A donor in a parabolic well and a perpendicular magnetic field

The confinement has ω_z = 4, and B = 0.2 lies along z. In effective atomic units and without spin, H = ½(p + A)² + 8z² − 1/r, with A = (−0.1y, 0.1x, 0). Enclose E, the lowest level with L_z = m = −1 and odd parity under z → −z, in the 3D continuum.

Bounds, including intermediate ones, are rounded outwards (lower ones down, upper ones up), and each ε up to which W ≥ 0 is proved is rounded down. Gaps and percentages come from the printed numbers.

In this sector H = H₀ − 1/r with H₀ = ½p² + 0.005ρ² + 8z² − 0.1, where ρ² = x² + y². Its transverse frequency is 0.1. Its spectrum in the sector starts at E₀ = 2·0.1 + 1.5·4 − 0.1 = 6.1.

Dropping the harmonic terms leaves the Coulomb level n = 3, so E ≥ −1/18 − 0.1. By the diamagnetic inequality in the half-space z > 0, 0.095(p + A)² − 1/r ≥ −0.125/0.19. The rest of H is at least 5.4809, so E ≥ 4.8230. The tangent 0.005ρ² ≥ 0.0835 − 0.34875/ρ² turns |m| = 1 into 0.55 and n into 2.55, so dropping the well in z, E ≥ −0.0934. Giving 0.06p² to the attraction puts its level n = 3 at −(1/18)/0.12. Then H₀ − 0.06p² starts at 6.2·√0.88 − 0.1 ≥ 5.7161. Together, E ≥ 5.2531. From above, the trial function r² e^(−λr) with nℓ = 3d has ⟨H⟩ = 0.5λ² − (1/3)λ − 0.1 + 48.04/λ², and λ = 3.2 gives E ≤ 8.6448.

To prove E ≥ ε, show that H − ε has no negative eigenvalue. For a share t of the kinetic energy, write H − ε = [t(p² + λ²)/2 − 1/r] + W. The bracket is diagonal in the Sturmians, which are Coulomb functions with the common exponent λ and ⟨1/r⟩ = 1. Its entries are tλn − 1, with n = radial nodes + ℓ + 1, so only the first few are negative. If W ≥ 0, then W ≥ WP(PWP)⁻¹PW for any projector P (Aronszajn), and with P on a few Sturmians that leaves a finite matrix. For one function φ, with w = ⟨s, Wφ⟩ on each Sturmian s, the determinant changes sign, so that one negative eigenvalue is lifted, if ⟨φ, Wφ⟩ + Σw²/(tλn − 1) < 0. Sturmians left out of a table have w = 0.

Take t = 0.076, λ = 3.5 and ε = 5.39. Then H₀ − 0.038p² starts at 6.2·√0.924 − 0.1 ≥ 5.8597. That is at least ε + tλ²/2 = 5.8555, so W ≥ 0. For the single Sturmian φ with nℓ = 3d,
  Wφ = [9.702/r − 11.615 + 0.005ρ² + 8z²]φ.
The table has each operator's element between s and φ at λ = 1. By scaling, w is their sum with the weights −11.615/3.5 ≈ −3.31857, 0.005/3.5³ ≈ 1.16618e-4 and 8/3.5³ ≈ 0.186589, plus 9.702 for s = φ.
s (nℓ) | overlap | ρ² | z² | w | tλn − 1 | w²/(tλn − 1)
3d | 3 | 24 | 18 | 3.108 | −0.202 | −47.82
4d | −√6/2 | −12√6 | −9√6 | −0.05246 | 0.064 | 0.04300
5d | 0 | 24√21/7 | 18√21/7 | 2.201 | 0.33 | 14.68
5g | 0 | −30√14/7 | 30√14/7 | 2.990 | 0.33 | 27.09
6d | 0 | −6√14/7 | −9√14/14 | −0.4492 | 0.596 | 0.3386
6g | 0 | 6√35/7 | −6√35/7 | −0.9456 | 0.596 | 1.500
The last column and ⟨φ, Wφ⟩ = 3.108 add up to −1.1 < 0. That lifts the bracket's only negative entry, so E ≥ 5.39.

Now P takes all Sturmians with n ≤ N. The upper bound is Rayleigh–Ritz's in the same shells, with its own λ, and both are checked in interval arithmetic.
N | functions | λ | t | lower | upper | gap/binding | seconds, given λ
3 | 1 | 3.5 | 0.076 | 5.39 | 8.8 | 10 | 0.009
4 | 2 | 2.8 | 0.093 | 5.44 | 8.3 | 8.4 | 0.009
5 | 4 | 4 | 0.053 | 5.49 | 7.0 | 4.4 | 0.009
7 | 9 | 4 | 0.047 | 5.57 | 6.40 | 2.4 | 0.01
9 | 16 | 5 | 0.031 | 5.61 | 6.14 | 1.6 | 0.01
12 | 30 | 4 | 0.038 | 5.663 | 5.99 | 0.96 | 0.01
16 | 56 | 5 | 0.025 | 5.709 | 5.855 | 0.43 | 0.02
22 | 110 | 5 | 0.023 | 5.740 | 5.786 | 0.13 | 0.03
30 | 210 | 6 | 0.0163 | 5.7548 | 5.7633 | 0.025 | 0.1
42 | 420 | 6 | 0.01617 | 5.75857 | 5.75905 | 0.0014 | 0.8
53 | 676 | 8 | 0.009717 | 5.758830 | 5.758858 | 8.2e-5 | 2
The binding energy obeys 0.341142 ≤ E₀ − E ≤ 0.341170, and relative gaps use its lower end. The earlier lower bounds fall short of the best upper one by 1730% (free atom), 274% (diamagnetic inequality), 1720% (tangent), 148% (shared kinetic energy) and 108% (one-function projection).

Keeping only the lowest angular momenta, at N = 30 and the same λ, with t searched afresh:
max ℓ | its weight in ψ at N = 53 (uncertified) | lower | upper
2 | 0.2401 | 5.33 | 8.1
4 | 0.2621 | 5.48 | 6.9
6 | 0.1962 | 5.57 | 6.36
8 | 0.1271 | 5.62 | 6.12
10 | 0.0764 | 5.65 | 5.99

At N = 30 and λ = 6, a small t leaves more Sturmians with tλn < 1, and a large t makes W ≥ 0 fail sooner:
t | 1/(tλ) | W ≥ 0 is proved up to ε = | lower
0.002 | 83.3 | 6.0577 | none found
0.004 | 41.7 | 6.0155 | none found
0.009 | 18.5 | 5.9100 | 5.64
0.0163 | 10.2 | 5.7558 | 5.7548
0.032 | 5.21 | 5.4239 | 5.423

The best Ritz function's moments (uncertified), with the first trial's in brackets, are ⟨1/r⟩ ≈ 0.422 (1.07), ⟨ρ²⟩ ≈ 9.16 (0.781) and ⟨z²⟩ ≈ 0.374 (0.586).

Other levels, bounded the same way:
sector | level | lower | upper | level − E ≥ | ≤
m = 0, even in z | 1 | 1.04229 | 1.04236 | −4.71657 | −4.71647
m = 0, odd in z | 1 | 5.36819 | 5.36820 | −0.39067 | −0.39063
m = −1, even in z | 1 | 1.73848 | 1.73856 | −4.02038 | −4.02027

The sector's lowest level of H + gρ² is concave in g, and its slope is the mean ⟨ρ²⟩. So the chords between lower bounds at ±g and E ≤ 5.758858 enclose that mean.
g | lower at g | lower at −g | mean ≥ | ≤
0.002 | 5.776361 | 5.739339 | 8.7 | 9.8
0.0001 | 5.759745 | 5.757824 | 8.8 | 10.4
0.00002 | 5.759013 | 5.758632 | 7.7 | 11.3
The magnetic moment is −dE/dB = 0.5 − 0.05⟨ρ²⟩, so it lies between 0.010 and 0.060.